12 + 2 unequal charges on the sphere S² with the inverse-cube repulsion 1/r³

14 classical particles lie on the unit sphere in ℝ³: 12 of kind A with charge q = 1 and 2 of kind B with charge q = 2. A pair at chord distance r has the energy qq′ times 1/r³. Enclose the lowest total energy E₀.

Bounds are rounded outwards (lower ones down, upper ones up). Unless stated otherwise, gaps come from the printed bounds, and shares of the gap are rounded so that they add up.

With t = x·y = 1 − r²/2, two unit charges have f(t) = 1/(2 − 2t)^(3/2). The zonal polynomials of S² are P₁ = t, P₂ = (3t² − 1)/2, P₃ = (5t³ − 3t)/2, P₄ = (35t⁴ − 30t² + 3)/8, … By the addition theorem, Σ_ij z_i z_j P_k(t_ij) ≥ 0 for any weights z.

First take z = q. Then any h = Σ c_k P_k ≤ f with c₁, c₂, … ≥ 0 gives E₀ ≥ [256c₀ − 20h(1)]/2, as Σq = 16 and Σq² = 20. That is the Delsarte–Yudin problem for M = 64/5 ≈ 12.8 equal particles. If their low multipoles vanished, a particle's partners would have Σ t^j = M⟨t^j⟩ − 1, with the uniform average ⟨t^j⟩, that is −1, 3.2667, −1, 1.56, −1, 0.8286, … The best h of degree m touches f at the nodes t of their Gauss or Radau rule, with weights w, and proves 10 Σ w f. The table uses the unrounded t and w.
m | t (w) | f(t) | lower bound
1 | −0.085 (11.8) | 0.3129 | 36.9
2 | −1 (2.87), 0.210 (8.93) | 0.1250, 0.5034 | 48.5
3 | −0.634 (5.57), 0.406 (6.23) | 0.1693, 0.7732 | 57.58
4 | −1 (1.13), −0.424 (5.48), 0.471 (5.2) | 0.1250, 0.2080, 0.9198 | 60.60
5 | −0.911 (1.75), −0.360 (5.05), 0.482 (5) | 0.1338, 0.2230, 0.9471 | 60.99

A single h touches f at the same t for all pairs, whatever their charges. Instead give pairs of the kinds a and b their own h_ab = c_ab + Σ G_k[a, b] P_k ≤ f. If the matrices G_k are positive semidefinite, each multipole term T_k = ½ Σ_ij q_i q_j G_k[a_i, a_j] P_k(t_ij) is nonnegative, and E is a constant plus Σ_pairs qq′(f − h_ab) + Σ T_k. A certificate of degree 4, checked in interval arithmetic, is
h_AA = 0.82559 + 1.4693 P₁ + 1.2567 P₂ + 0.7555 P₃ + 0.2675 P₄
h_AB = 0.74 + 1.1984 P₁ + 0.9156 P₂ + 0.467 P₃ + 0.1337 P₄
h_BB = 0.65719 + 0.9775 P₁ + 0.6671 P₂ + 0.2887 P₃ + 0.0669 P₄
The G_k pass an exact positivity test, with determinants 7.8×10⁻⁵, 2.1×10⁻⁵, 2.4×10⁻⁵, 2.0×10⁻⁵. The constant is qq′c_ab for each pair, less ½q² Σ_k G_k[a, a] for each particle:
E₀ ≥ 66 × 0.82559 + 48 × 0.74 + 4 × 0.65719 − 6 × 3.749 − 4 × 2.0002 = 62.1429.

Semidefinite programs give the best certificates. The middle columns are the dual optimum's nearest shell with at least 0.05 partners, as t (partners), and are uncertified.
degree | A around A | A around B | B around B | lower bound | seconds
1 | −0.054 (11) | −0.117 (12) | −0.185 (1) | 37.0 | 0.05
2 | 0.252 (7.99) | 0.164 (10.31) | −1 (1) | 48.8 | 0.08
4 | 0.538 (4.49) | 0.402 (6.13) | 0.228 (0.09) | 62.149 | 0.1
5 | 0.562 (4.02) | 0.421 (6) | −1 (1) | 63.175 | 0.1
6 | 0.561 (4.04) | 0.427 (5.89) | −0.519 (0.09) | 63.1864 | 0.2
10 | 0.564 (3.99) | 0.424 (5.92) | −1 (0.98) | 63.2361 | 0.3
18 | 0.564 (3.98) | 0.423 (5.96) | −1 (0.97) | 63.2389 | 0.7

The best of 800 numerical descents (point group D6d) has its nearest pairs in these ranges (up to four in a row).
pairs | t (partners) | energy of all such pairs
A around A | 0.59 to 0.54 (4), −0.17 (2), −0.24 (2), −0.65 (1) | 38.7369
A around B | 0.42 (6), −0.42 (6) | 24.0483
B around B | −1 (1) | 0.5000
So 63.2389 ≤ E₀ ≤ 63.2852. Relative to the upper bound, the gap is 3.6% with a single h of degree 5, and with matrices 42% at degree 1, 23% at 2, 1.8% at 4, 0.17% at 5, 0.16% at 6, 0.078% at 10 and 0.073% at 18.

From unrounded values, the last gap comes from f − h on AA pairs (84%), T₂ (9%), T₄ (5%) and other terms, each no larger (2% in all). In the degree-18 certificate, the top eigenvectors of G₁, G₂, …, times the charges, weight a B 1.59, 1.41, 1.18, 0.9, 0.47 times as much as an A, against the charge ratio 2.